Local energies of the spin-½ Heisenberg bond-alternating chain with a staggered field along z

Each cell n ∈ ℤ has spins aₙ and bₙ of length ½ (ħ = 1), and

H = Σₙ [aₙ·bₙ + 1.5 bₙ·aₙ₊₁ + 0.1 aᶻₙ − 0.1 bᶻₙ].

Bound the ground-state energy per cell, e, by Barta's inequality with Jastrow functions.

Bounds are rounded outwards (lower ones down, upper ones and ⟨H⟩ up), but a fraction's decimal after ≈ is rounded to the nearest. Gaps come from the printed bounds.

Turning every aₙ by π about z leaves no positive off-diagonal element. The ground state is then nonnegative, so for any ψ > 0, e is an average of the local energy Hψ/ψ per cell over configurations, and at least its minimum. A pattern lists the sites in the order a₁, b₁, a₂, … and repeats.

For ψ = 1 the local energy is 0.625 on ↑↑, −1.775 on ↑↓, −1.975 on ↓↑, −0.575 on ↑↑↑↓ and −149/120 on ↑↑↓↑↓↓, and a search of all patterns finds nothing lower than −1.975.

For ψ = Πₙ u^(bᶻₙ) v^(2 aᶻₙbᶻₙ) w^(2 bᶻₙaᶻₙ₊₁), lowering aᶻₙ and raising bᶻₙ multiplies ψ by u w^(−2bᶻₙ₋₁ + 2aᶻₙ₊₁); lowering bᶻₙ and raising aᶻₙ₊₁, by u⁻¹ v^(−2aᶻₙ + 2bᶻₙ₊₁) (with the values before the move).

pattern | local energy | at u = 7/6, v = 4/5, w = 3/5
↑↑ | 0.625 | 0.6250
↑↓ | −0.525 − 0.5uw² − 0.75uv² | −1.2950
↓↑ | −0.725 − 0.5u⁻¹w² − 0.75u⁻¹v² | −1.2907
↑↑↑↓ | 0.05 − 0.625u | −0.6792
↑↑↓↓ | −0.125 − 0.375(u⁻¹v⁻² + uv⁻²) | −1.3108
↑↓↓↑ | 0.125 − 0.25(u⁻¹w⁻² + uw⁻²) | −1.2804

Each piece of the local energy depends on at most four consecutive spins, so a configuration is a path through overlapping words, and the lowest is a cycle. The table shows a few, including the lowest from a search of them all, the pattern ↑↑↓↓, so e ≥ −2349/1792 ≈ −1.3108.

A matrix-product state of bond dimension 32 gives e ≤ −1.2181. Each row below optimizes one factor for every product of z components of its type, but for the conserved total, whose factor affects only ⟨H⟩ and is tuned for that. Distances count places in the order above. The factors printed above were simplified, so a row of the same type can do better. A gap is the distance to −1.2181 as a fraction of |e| ≈ 1.2181.

products | factors | e ≥ | gap | some lowest patterns | ⟨H⟩ in ψ | time without ⟨H⟩
one site | 1 | −1.879 | 54% | ↑↓, ↓↑ | −0.628 | 0.01 s
pairs, distance ≤ 1 | 3 | −1.297 | 6.5% | ↑↓, ↓↑, ↑↑↓↓ | −1.004 | 0.02 s
pairs, distance ≤ 2 | 5 | −1.297 | 6.5% | ↑↓, ↓↑, ↑↑↓↓ | −0.787 | 0.02 s
pairs, distance ≤ 3 | 7 | −1.247 | 2.4% | ↑↓, ↓↑, ↑↑↓↓ | −1.105 | 0.02 s
pairs, distance ≤ 4 | 9 | −1.247 | 2.4% | ↑↓, ↓↑, ↑↑↓↓ | −1.097 | 0.03 s
pairs, distance ≤ 5 | 11 | −1.241 | 1.9% | ↑↓, ↓↑, ↑↓↓↑ | −1.117 | 0.1 s
pairs, distance ≤ 6 | 13 | −1.241 | 1.9% | ↑↓, ↓↑, ↑↓↓↑ | not computed | 0.5 s
degree ≤ 4, distance ≤ 2 | 7 | −1.297 | 6.5% | ↑↓, ↓↑, ↑↑↓↓ | −0.804 | 0.03 s
degree ≤ 4, distance ≤ 3 | 15 | −1.237 | 1.6% | ↑↓, ↓↑, ↑↑↓↓ | −0.989 | 0.06 s

So local energies and that state give −1.237 ≤ e ≤ −1.2181. The lower bound comes from the optimized factors of the row “degree ≤ 4, distance ≤ 3”, by a separate certificate that is not printed. For comparison, locally translation-invariant density matrices on eight spins give e ≥ −1.2231 (0.3 s), a gap of 0.0050, which is 3.8 times narrower than the 0.0189 of local energies. Altogether, with those density matrices, −1.2231 ≤ e ≤ −1.2181.